Raising a 2-RDM bound without knowing the answer: 9 electrons in 9 orbitals of the radical CC(C)[SiH2] with its C2–Si bond stretched to 2.60 Å

The radical C₃H₉Si (SMILES CC(C)[SiH2], with its heavy atoms numbered from the left), with its C2–Si bond stretched from 1.91 to 2.60 Å. Bond lengths in Å: C2–H8 1.10; Si–H12, Si–H13 1.46. We keep 9 electrons in 9 atom-centred combinations of ROHF/cc-pVDZ orbitals of the doublet, and freeze the other 32. They are 1 = sp(C2→H8), 2 = s(H8), 3 = sp(Si→H13), 4 = s(H13), 5 = sp(Si→H12), 6 = s(H12), 7 = sp(C2→Si), 8 = sp(Si→C2), 9 = sp(Si).

H = Σ h_pq E_pq + ½ Σ (pq|rs)(E_pq E_rs − δ_qr E_ps), where E_pq = a_p†a_q + b_p†b_q, and a and b annihilate up and down electrons. Our bounds are for this finite model, defined by these rounded integrals, with h_pq = h_qp, (pq|rs) = (qp|rs) = (rs|pq) and all others zero. Repulsion integrals under 8 were replaced by their mean field. All energies are in millihartree.
h11 = −2590, h22 = −2161, h33 = −2557, h44 = −2376, h55 = −2564, h66 = −2396, h77 = −2605, h88 = −2657, h99 = −2367, h12 = −418, h13 = 22, h14 = −7, h15 = −7, h16 = 4, h17 = −120, h18 = −11, h19 = −6, h23 = 3, h24 = −4, h25 = 4, h26 = −4, h27 = −9, h28 = −32, h29 = 2, h34 = −319, h35 = −87, h36 = −14, h37 = 2, h38 = −105, h39 = −19, h45 = −15, h46 = −14, h47 = −6, h48 = −4, h49 = 17, h56 = −320, h57 = −1, h58 = −122, h59 = −28, h67 = −3, h68 = −13, h69 = 18, h78 = −131, h79 = 12, h89 = −46
(11|11) = 816, (11|22) = 499, (11|33) = 179, (11|44) = 147, (11|55) = 181, (11|66) = 153, (11|77) = 596, (11|88) = 254, (11|99) = 177, (22|22) = 795, (22|33) = 150, (22|44) = 123, (22|55) = 157, (22|66) = 140, (22|77) = 357, (22|88) = 200, (22|99) = 154, (33|33) = 473, (33|44) = 398, (33|55) = 384, (33|66) = 282, (33|77) = 210, (33|88) = 359, (33|99) = 356, (44|44) = 784, (44|55) = 283, (44|66) = 213, (44|77) = 169, (44|88) = 266, (44|99) = 269, (55|55) = 474, (55|66) = 399, (55|77) = 209, (55|88) = 359, (55|99) = 356, (66|66) = 785, (66|77) = 169, (66|88) = 266, (66|99) = 268, (77|77) = 656, (77|88) = 306, (77|99) = 203, (88|88) = 460, (88|99) = 335, (99|99) = 405
(12|12) = 16, (17|17) = 58, (34|34) = 14, (35|35) = 45, (38|38) = 37, (39|39) = 39, (56|56) = 14, (58|58) = 36, (59|59) = 39, (78|78) = 9, (89|89) = 34
(11|17) = 14, (11|35) = −14, (11|39) = −8, (11|58) = 10, (11|78) = −19, (22|12) = 27, (22|27) = −27, (22|35) = −12, (22|58) = 11, (33|34) = 24, (33|35) = 28, (33|38) = 27, (33|39) = 12, (33|58) = −12, (33|59) = −8, (33|68) = 8, (44|34) = 20, (44|35) = 23, (44|38) = 23, (44|45) = −22, (44|48) = −25, (44|49) = −15, (44|56) = −8, (44|58) = −20, (44|59) = −14, (44|89) = −11, (55|17) = 10, (55|35) = 28, (55|38) = −11, (55|39) = −8, (55|56) = 24, (55|58) = 26, (55|59) = 12, (66|17) = 8, (66|34) = −8, (66|35) = 23, (66|36) = −22, (66|38) = −19, (66|39) = −14, (66|56) = 20, (66|58) = 23, (66|68) = −24, (66|69) = −16, (66|89) = −11, (77|12) = −17, (77|17) = 25, (77|27) = 17, (77|35) = −16, (77|38) = 10, (77|39) = −10, (77|58) = 9, (77|59) = −10, (88|17) = 16, (88|27) = 9, (88|35) = −18, (88|36) = 8, (88|38) = 24, (88|39) = −10, (88|45) = 8, (88|58) = 23, (88|59) = −10, (88|78) = 15, (99|17) = 9, (99|39) = 26, (99|59) = 26, (99|89) = 26
(35|38) = −9, (35|58) = −9, (35|89) = −15, (38|58) = −12, (38|59) = −15, (39|58) = −15, (39|59) = 10, (39|89) = 10, (59|89) = 10

We want a good lower bound on the energy E of the lowest doublet, and will compare with a trial state only at the end. The variational 2-RDM (two-electron reduced density matrix) lower bound, or bootstrap, is a semidefinite program. Its unknowns are the one- and two-body moments (expectation values), and it minimizes ⟨H⟩ under conditions that the true state meets. The moments that it finds, the minimizer, need not be those of any state. They can be taken real, and averaged over spin rotations. For an open shell, averaging over rotations makes the program smaller but the bound weaker. We start with the sum rules ⟨N⟩ = 9, ⟨E_pq N⟩ = 9⟨E_pq⟩ and ⟨S²⟩ = ¾, and with ⟨O†O⟩ ≥ 0 for every O that removes two electrons (the P condition), adds two (Q) or moves one (G). At each step we try further conditions, going on to larger ones, up to a limit, if none gains much. We shortlist them by their results, and from that list keep the cheapest that gains at least two thirds as much as the best.

For orbital 1, say, α1 = a1†a1, β1 = b1†b1, α1′ = 1 − α1, n1 = E11, q1 = n1 − 1, S1 is its spin, and s1 projects on single occupation. Numbers are computed in floating point unless they are called proved. Proved bounds are rounded outwards. Unproved energies and gains can be off by 1 in their last digit, as we round them so that they add up. Working uses the printed numbers, an expectation value given without working uses the unrounded moments, and a 0 may be a small number rounded.

Step 1. P, Q and G give −14831.520. We show a few of the moments, rounded, in units of 10⁻⁴.
moment | meaning | minimizer
q6 | excess electrons in s(H12) | 1007
q4 | excess electrons in s(H13) | 1000
q5 | excess electrons in sp(Si→H12) | −991
q1q2 | excess electrons in sp(C2→H8) times excess electrons in s(H8) | −4115
q5q6 | excess electrons in sp(Si→H12) times excess electrons in s(H12) | −3851
q3q4 | excess electrons in sp(Si→H13) times excess electrons in s(H13) | −3845
S7·S8 | spin correlation of sp(C2→Si) and sp(Si→C2) | −4806
S1·S2 | spin correlation of sp(C2→H8) and s(H8) | −4391
S5·S6 | spin correlation of sp(Si→H12) and s(H12) | −4301
E21 | an electron from sp(C2→H8) to s(H8) | 9741
E65 | an electron from sp(Si→H12) to s(H12) | 9460
E43 | an electron from sp(Si→H13) to s(H13) | 9456

Erdahl's T1 condition is ⟨O†O + OO†⟩ ≥ 0 for any sum O of products of three annihilators. The three-body terms cancel. T2 is like T1, but for products of a creator followed by two annihilators. The negative eigenvalues of the whole T1 matrix, over spin orbitals, add up to −7523 in those units, with most weight on products of the orbitals 789 (5%), 349 (3%), 569 (3%) and 348 (3%). Those of T2 add up to −36486, led by 9†78 (1%), 8†78 (1%), 7†78 (1%) and 9†34 (1%).

To find the numbered tests, we scan thousands of simple inequalities at the minimizer, and pick a few that it breaks, favouring short ones with a large estimated gain.

(1) While sp(Si) holds one electron, the other orbitals have spin 0 or 1, to make ½ in all. Then S9·S = ½(S² + S9² − (S − S9)²) is ¾ or −¼. So S9·S ≤ ¾ s9.
⟨S9·S⟩ = ⟨¾ s9 + S1·S9 + S2·S9 + S3·S9 + S4·S9 + S5·S9 + S6·S9 + S7·S9 + S8·S9⟩ = ¾(9102) + 15 + (−55) + 322 + (−328) + 320 + (−320) + (−319) + 397 = 6858.5
⟨¾ s9 − S9·S⟩ = ¾(9102) − 6858.5 = −32, which is impossible.

(2) This tests the amplitude for moving two electrons from sp(Si→H13) and sp(C2→Si) to sp(C2→H8) and sp(Si→C2) with the T2 operators u = a7†a1a2, v = b7†b1a2 and w = a8†a2a3, writing (u,v) for ⟨u†v + vu†⟩.
(u,u) = ⟨α1α2α7′ + α1′α2′α7⟩ = ⟨α7 + α1α2 − α1α7 − α2α7⟩ = 5146 + 6 − 2799 − 2338 = 15
(v,v) = ⟨β1α2β7′ + β1′α2′β7⟩ = ⟨β7 + β1α2 − β1β7 − α2β7⟩ = 5146 + 2933 − 2799 − 2520 = 2760
(w,w) = ⟨α2α3α8′ + α2′α3′α8⟩ = ⟨α8 + α2α3 − α2α8 − α3α8⟩ = 5163 + 2074 − 2372 − 2302 = 2563
(u,v) = ⟨a1†b7†b1a7⟩ = −178
(u,w) = ⟨a1†a8†a7a3⟩ = −156
(v,w) = ⟨−a8†b1†b7a3⟩ = −4
For O = 17u + v + w, (O,O) = 289(15) + 2760 + 2563 + 34(−178) + 34(−156) + 2(−4) = −1706, which is impossible.

Braces limit O to some orbitals. Three sets in braces give the orbitals for each of O's three factors. Doublet or quartet limits O to that spin. We can ask that a few orbitals have a positive reduced density matrix, with only the electron numbers and spins that the other orbitals can complete. Its higher moments are new unknowns, shared with any other condition on those orbitals.
A condition's cost is its number of Lagrange multipliers: one for an equation or inequality, and r(r + 1)/2 for each spin block with r rows, which makes 10044 for P, Q and G. Its least eigenvalue is that of its matrix at the current minimizer, in the moments' units, with a row for each distinct product of operators. Its gain is the rise in the bound when we add it and solve again. A density matrix has a row for each allowed state. Higher moments are chosen to make the least eigenvalue as large as possible, even where kept conditions share them.
To search for good orbitals for a type of condition, we estimate the gains of many choices, solve with up to three of the most promising, and list the best. Other candidates may just take the orbitals of a numbered test. In all we solve with 11 conditions, and list 8.
condition | cost | least eigenvalue | gain
(2) alone | 1 | – | 0.027
(1) alone | 1 | – | 0.034
(1) for every choice of orbitals | 9 | – | 0.034
T2 on {7,8}†{7,8,9}{7,8,9} | 192 | −105 | 0.061
T1 on {4}{3,4,5}{4,5,6,8,9} | 238 | −62 | 0.843
density matrices of {1,2,7}, {1,2,8} and {7,8,9} | 315 | −14 | 0.936
quartet T1 on {3,4,5,6,7,8,9} | 630 | −48 | 1.054
doublet T1 on {5,6}{3,4,5,8}{3,5,6,9} | 780 | −83 | 2.526
We keep doublet T1 on {5,6}{3,4,5,8}{3,5,6,9}, and the bound rises to −14828.994.

Step 2. From here on we mostly pick moments that have changed a lot, or that a test below depends on.
moment | meaning | last minimizer | minimizer
s1 | sp(C2→H8) singly occupied | 5864 | 5862
S3·S5 | spin correlation of sp(Si→H13) and sp(Si→H12) | 95 | 58
S5·S9 | spin correlation of sp(Si→H12) and sp(Si) | 320 | 263
E65 | an electron from sp(Si→H12) to s(H12) | 9460 | 9488
E12E31 | electrons from s(H8) to sp(C2→H8) and from sp(C2→H8) to sp(Si→H13) | −286 | −306

The negative eigenvalues of T1 add up to −5770, led by 789 (7%), 569 (4%), 349 (3%) and 348 (3%). Those of T2 add up to −26924, led by 9†78 (2%), 8†78 (2%), 7†78 (1%) and 8†89 (1%).

(3) This tests the amplitude for moving an electron from s(H8) to sp(Si→H13) with the T2 operators u = b1†a1a2, v = b1†a1a3 and w = b7†a2a7.
(u,u) = ⟨α1β1′α2 + α1′β1α2′⟩ = ⟨β1 − α1β1 + α1α2 − β1α2⟩ = 5425 − 2494 + 6 − 2932 = 5
(v,v) = ⟨α1β1′α3 + α1′β1α3′⟩ = ⟨β1 − α1β1 + α1α3 − β1α3⟩ = 5425 − 2494 + 2439 − 2441 = 2929
(w,w) = ⟨α2α7β7′ + α2′α7′β7⟩ = ⟨β7 + α2α7 − α2β7 − α7β7⟩ = 5145 + 2337 − 2519 − 1618 = 3345
(u,v) = ⟨a3†a2α1 − a3†a2β1⟩ = 56 − (−40) = 96
(u,w) = ⟨a1†b7†b1a7⟩ = −178
(v,w) = 0
For O = 20u − v + w, (O,O) = 400(5) + 2929 + 3345 − 40(96) + 40(−178) − 2(0) = −2686, which is impossible.

T2′ extends T2 by letting each of its two squares add its own single annihilators, on any of the same orbitals, to O.
We solve with 12 conditions, and list 8.
condition | cost | least eigenvalue | gain
(3) with any coefficients | 6 | −7.6 | 0.178
T2 on {7,8,9}†{7,9}{8,9} | 276 | −169 | 0.118
quartet T1 on {3,4,5,6,7,8,9} | 630 | −48 | 0.702
quartet T1 on {1,3,4,5,6,8,9} | 630 | −39 | 0.537
T1 on {7}{3,4,5,6,8}{3,5,6,7,8,9} | 900 | −208 | 1.543
density matrix of {1,2,3,7} | 945 | −0.60 | 1.093
T2′ on {4,6,7,8}†{8,9}{7,8,9} | 981 | −191 | 0.454
doublet T1 on {5,7,8}{5,8,9}{4,5,6,7} | 990 | −206 | 1.137
We keep T1 on {7}{3,4,5,6,8}{3,5,6,7,8,9}, and the bound rises to −14827.451.

Step 3.
moment | meaning | last minimizer | minimizer
S1·S9 | spin correlation of sp(C2→H8) and sp(Si) | 25 | 47
S2·S9 | spin correlation of s(H8) and sp(Si) | −54 | 41
S7·S9 | spin correlation of sp(C2→Si) and sp(Si) | −322 | −469
E43 | an electron from sp(Si→H13) to s(H13) | 9464 | 9481
E98 | an electron from sp(Si→C2) to sp(Si) | 1728 | 1778

The negative eigenvalues of T1 add up to −4018, led by 349 (4%), 569 (3%), 348 (3%) and 129 (3%). Those of T2 add up to −18834, led by 7†78 (1%), 8†34 (1%), 8†78 (1%) and 3†34 (1%).

(4) X = α1 + α2 + β9 − β1 − β2 takes integer values, so X(X − 1) ≥ 0.
⟨½X(X − 1)⟩ = ⟨β1 + β2 − α1β1 + α1α2 − β1α2 − α1β2 + β1β2 + α1β9 − β1β9 − α2β2 + α2β9 − β2β9⟩ = 5423 + 4572 − 2492 + 9 − 2934 − 2934 + 9 + 2522 − 2554 − 1629 + 2114 − 2142 = −36, which is impossible.

We solve with 11 conditions, and list 8.
condition | cost | least eigenvalue | gain
density matrix of {1,2,9} | 105 | −5.5 | 0.189
density matrix of {1,2,7} | 105 | −1.8 | 0.662
(4) for every choice of orbitals | 252 | – | 0.089
T2′ on {3,4}†{3,4}{8,9} | 336 | −10 | 0.010
T2 on {3,4,9}†{3,4}{8,9} | 378 | −29 | 0.058
doublet T1 on {5,7,8}{5,8,9}{4,5,6,7} | 990 | −33 | 0.160
T1 on {1,2}{1,7,8,9}{2,3,7,9} | 1126 | −59 | 1.469
doublet T1 on {1,3,4,9}{3,4,5,8}{3,4,5,8} | 1275 | −59 | 1.006
The last addition has cut the gain of doublet T1 on {5,7,8}{5,8,9}{4,5,6,7} from 1.137 to 0.160. We keep T1 on {1,2}{1,7,8,9}{2,3,7,9}, and the bound rises to −14825.982.

Step 4.
moment | meaning | last minimizer | minimizer
S1·S7 | spin correlation of sp(C2→H8) and sp(C2→Si) | 299 | 219
S2·S7 | spin correlation of s(H8) and sp(C2→Si) | −316 | −236
S2·S9 | spin correlation of s(H8) and sp(Si) | 41 | −33
E21 | an electron from sp(C2→H8) to s(H8) | 9728 | 9736
E71 | an electron from sp(C2→H8) to sp(C2→Si) | 297 | 339

The negative eigenvalues of T1 add up to −3657, led by 349 (4%), 348 (3%), 569 (3%) and 568 (2%). Those of T2 add up to −16938, led by 7†78 (1%), 8†34 (1%), 9†34 (1%) and 5†34 (1%).

We solve with 11 conditions, and list 6.
condition | cost | least eigenvalue | gain
density matrix of {3,4,9} | 105 | −4.2 | 0.224
doublet T1 on {1,3,4,9}{3,4,5,8}{3,4,5,8} | 1275 | −61 | 0.995
doublet T1 on {4,9}{4,6,8,9}{3,5,6,7,8,9} | 1485 | −69 | 1.014
T1 on {4,6,8}{3,4,5,9}{3,4,8,9} | 1621 | −66 | 1.298
T2 on {3,4,9}†{3,4,8}{3,5,9} | 1626 | −51 | 0.233
T2′ on {3,4,5,9}†{3,8}{3,4,9} | 1695 | −33 | 0.565
We keep doublet T1 on {1,3,4,9}{3,4,5,8}{3,4,5,8}, and the bound rises to −14824.987.

Step 5.
moment | meaning | last minimizer | minimizer
S3·S9 | spin correlation of sp(Si→H13) and sp(Si) | 304 | 224
S7·S9 | spin correlation of sp(C2→Si) and sp(Si) | −419 | −364
S8·S9 | spin correlation of sp(Si→C2) and sp(Si) | 315 | 280
E43 | an electron from sp(Si→H13) to s(H13) | 9483 | 9493
E98 | an electron from sp(Si→C2) to sp(Si) | 1786 | 1806

The negative eigenvalues of T1 add up to −3379, led by 569 (3%), 349 (3%), 568 (3%) and 799 (3%). Those of T2 add up to −15784, led by 7†78 (1%), 8†78 (1%), 8†34 (1%) and 9†78 (1%).

We solve with 11 conditions, and list 7.
condition | cost | least eigenvalue | gain
density matrices of {1,2,7}, {1,2,9} and {7,8,9} | 315 | −4.9 | 0.129
T2 on {3,4,5,6}†{6}{3,5,8,9} | 664 | −7.2 | 0.028
density matrix of {5,7,8,9} | 945 | −1.5 | 0.194
T1 on {4,6,8}{3,4,5,9}{3,4,8,9} | 1621 | −28 | 0.575
T1 on {3,4,5,6,8,9} | 2695 | −39 | 1.667
T1 on {4,5,8,9}{3,4,7,8,9}{4,5,6,8,9} | 3951 | −60 | 1.706
quartet T2 on {3,4,5,6,7,8,9}†{3,5,6,8,9}{4,5,6,8,9} | 5565 | −37 | 1.428
We keep T1 on {3,4,5,6,8,9}, and the bound rises to −14823.320.

Step 6.
moment | meaning | last minimizer | minimizer
S3·S8 | spin correlation of sp(Si→H13) and sp(Si→C2) | 62 | 78
S6·S7 | spin correlation of s(H12) and sp(C2→Si) | 27 | 47
S6·S9 | spin correlation of s(H12) and sp(Si) | −255 | −231
E43 | an electron from sp(Si→H13) to s(H13) | 9493 | 9507
E87 | an electron from sp(C2→Si) to sp(Si→C2) | 8642 | 8667

The negative eigenvalues of T1 add up to −2809, led by 788 (3%), 349 (3%), 789 (2%) and 799 (2%).

We solve with 7 conditions, and list 4.
condition | cost | least eigenvalue | gain
density matrix of {5,7,8,9} | 945 | −1.2 | 0.112
doublet T1 on {3,5,8,9}{3,5,6,8,9}{3,5,7,8,9} | 1830 | −47 | 0.306
T1 on {4,5,8,9}{3,4,7,8,9}{4,5,6,8,9} | 3951 | −56 | 0.626
T1 on {3,7,8,9}{6,7,8,9}{1,3,4,5,7,8,9} | 6385 | −67 | 0.981
We keep T1 on {3,7,8,9}{6,7,8,9}{1,3,4,5,7,8,9}, and the bound rises to −14822.339.

We stop here, at our limit of six steps.

How much is still missing? The bound has risen by 9.181, while the sum of T2's negative eigenvalues, in units of 10⁻³, has gone from −3649 to −1039. But that sum can't see what T2 itself misses, so a small one doesn't mean a small gap. To know, we need an upper bound.
A configuration lists the number of electrons in each orbital. The upper bound comes from a trial state, here the lowest doublet eigenvector, at −14816.071. Its main configurations, with their weights rounded down, are 111111111 12.4%, 111102111 5.4%, 110211111 5.3%, 201111111 5.2%, 021111111 3.4%, 112011111 3.3%. So the gap was 15.449 and is now 6.268, with 59% of it closed.

These six additions cost 13161. Leaving out each addition in turn would lose 0.000, 0.002, 1.496, 0.111, 0.925 and 0.981. So doublet T1 on {5,6}{3,4,5,8}{3,5,6,9} could now be dropped. For comparison, P, Q and G would leave 4.286 with all of T1 at a cost of 32490, or 0.449 with all of T2′ at a cost of 332028.

For the member of the multiplet with Sz = S, which S₊ annihilates, instead of the average over rotations, P, Q and G alone would cost 29151 and leave an energy gap of 9.880.

For the conditions that we kept, the Lagrange multipliers write H as a constant plus terms with nonnegative expectation values (a sum-of-squares certificate, too long to print). Rounding them and the trial state, checking in exact arithmetic and rounding the result outwards proves −14822.340 ≤ E ≤ −14816.070.
Evaluating the certificate in the trial state shows where the remaining gap is, rounded so as to add up: 0.163 in P, 0.394 in Q, 2.141 in G, 0.041 in T1 on {7}{3,4,5,6,8}{3,5,6,7,8,9}, 0.279 in T1 on {1,2}{1,7,8,9}{2,3,7,9}, 0.109 in doublet T1 on {1,3,4,9}{3,4,5,8}{3,4,5,8}, 1.538 in T1 on {3,4,5,6,8,9} and 1.603 in T1 on {3,7,8,9}{6,7,8,9}{1,3,4,5,7,8,9}. The other condition has under 0.001.